³³Al in the d5/2–s1/2–d3/2 shell model with a surface delta force, spin 1/2

³³Al is modelled as five protons outside an inert ²⁸O core, in the finite basis of the orbits 0d5/2, 1s1/2 and 0d3/2 at ε = 0, 3.5 and 6 MeV. They interact only through the surface delta force −4πA δ(Ω₁₂), with all radial integrals set to 1 and A = 0.7 MeV. Bound E, the lowest of the 15 levels with spin I = 1/2.

After allowing for any numerical error, bounds are rounded outwards (lower ones down, upper ones up). Gaps come from the printed numbers.

Diagonal elements of the interaction V, in MeV:
d5/2–d5/2, J = 0, 2, 4: −2.10, −0.48, −0.20
d5/2–s1/2, J = 2, 3: −0.84, 0
d5/2–d3/2, J = 1…4: 0, −0.24, 0, −0.80
s1/2–s1/2, J = 0: −0.70
s1/2–d3/2, J = 1, 2: 0, −0.56
d3/2–d3/2, J = 0, 2: −1.40, −0.28
Between J = 0 pairs in d5/2, s1/2, d3/2, V ≈ [−2.10, −1.21, −1.71; −1.21, −0.70, −0.99; −1.71, −0.99, −1.40].

Average over all determinants of (d5/2)⁵. Pair counts times means of the unrounded V are 10·(−0.420) for d5/2–d5/2. With Σε = 0, this centroid, taken without regard to spin, is −4.20.

H is the sum over 10 pairs of V + (ε₁ + ε₂)/4, whose lowest eigenvalues are at least −3.290 (J = 0), −1.415 (J = 2), −0.353 (J = 4) and 0.374 (J = 2). So E ≥ 10·(−3.290) ≥ −32.90. By Sasaki's bound one pair state holds at most (5 − 1)/2 = 2 pairs, so filling the multiplets gives E ≥ 2·(−3.290) + 8·(−1.415) ≥ −17.90.

Minimizing ⟨H⟩ over two-body density matrices that obey necessary conditions gives a lower bound. Coupled to good angular momentum, the matrix has 30 entries, with ⟨I²⟩ = 3/4. D, Q and G require ⟨O†O⟩ ≥ 0 for O = aa, a†a† and a†a, and T1 and T2 require ⟨O†O + OO†⟩ ≥ 0 for a†a†a† and a†a†a, in blocks labelled by the rank of O. Where a row's optimum clearly violates a block not yet imposed, one is named.
conditions | blocks, largest size | E ≥ | gap | violated eigenvalue | time
D | 5, 5 | −16.14 | 321% | G(1): −1.0 | 20 ms
DQ | 10, 5 | −15.73 | 311% | G(1): −1.2 | 30 ms
DG | 11, 8 | −6.07 | 81% | Q(2): −0.025 | 50 ms
DQG | 16, 8 | −5.95 | 79% | T1(3/2): −0.039 | 50 ms
+T1 | 22, 10 | −5.60 | 70% | T2(1/2): −0.0025 | 70 ms
+T2 | 29, 32 | −5.59 | 70% | – | 0.2 s
From above, diagonalization (119 states, 30 ms) gives −2.65. So −5.59 ≤ E ≤ −2.65 MeV, with the lower bound from the +T2 row, whose own certificate isn't printed. Gaps to that upper bound are shares of 4.20 MeV, the depth of V's lowest eigenvalue.

In the trial state, the DQG certificate's squares make up its gap of 3.30 MeV (G 76%, D 19%, Q 5%). Of its 6 G blocks, these matter most. Listed, from unrounded values, are the lowest eigenvalue at the DQ optimum, the MeV lost if the block is dropped, its squares' value in the trial state, and the main transitions in its leading square.
block | eigenvalue | loss | value | transitions
(1) | −1.19 | 1.3 | 1.69 | 76% d3/2→d3/2, 12% d3/2→d5/2, 9% d3/2→s1/2
(3) | −0.77 | 0.12 | 0.49 | 52% s1/2→d5/2, 24% d5/2→d5/2, 15% d3/2→d5/2
(2) | −0.71 | 0.092 | 0.31 | 56% d3/2→d5/2, 20% s1/2→d5/2, 14% d3/2→s1/2

The orbits' occupations (uncertified), and the number of pairs in the fullest J = 0 state:
optimum | d5/2 | s1/2 | d3/2 | pairs
DQ | 3.00 | 0.77 | 1.23 | 5.25
DQG | 4.71 | 0.15 | 0.14 | 1.23
+T1 | 4.53 | 0.32 | 0.15 | 1.40
+T2 | 4.53 | 0.32 | 0.15 | 1.40
diagonalization | 3.93 | 0.98 | 0.09 | 1.31

With ⟨H⟩ ≤ −2.65 added, the last rung proves that the lowest state has, on average, 3.42 to 4.55 nucleons in d5/2, 0.00 to 1.38 in s1/2 and 0.00 to 1.01 in d3/2. So d5/2 holds at least 0.45 fewer than the 5 of simple filling.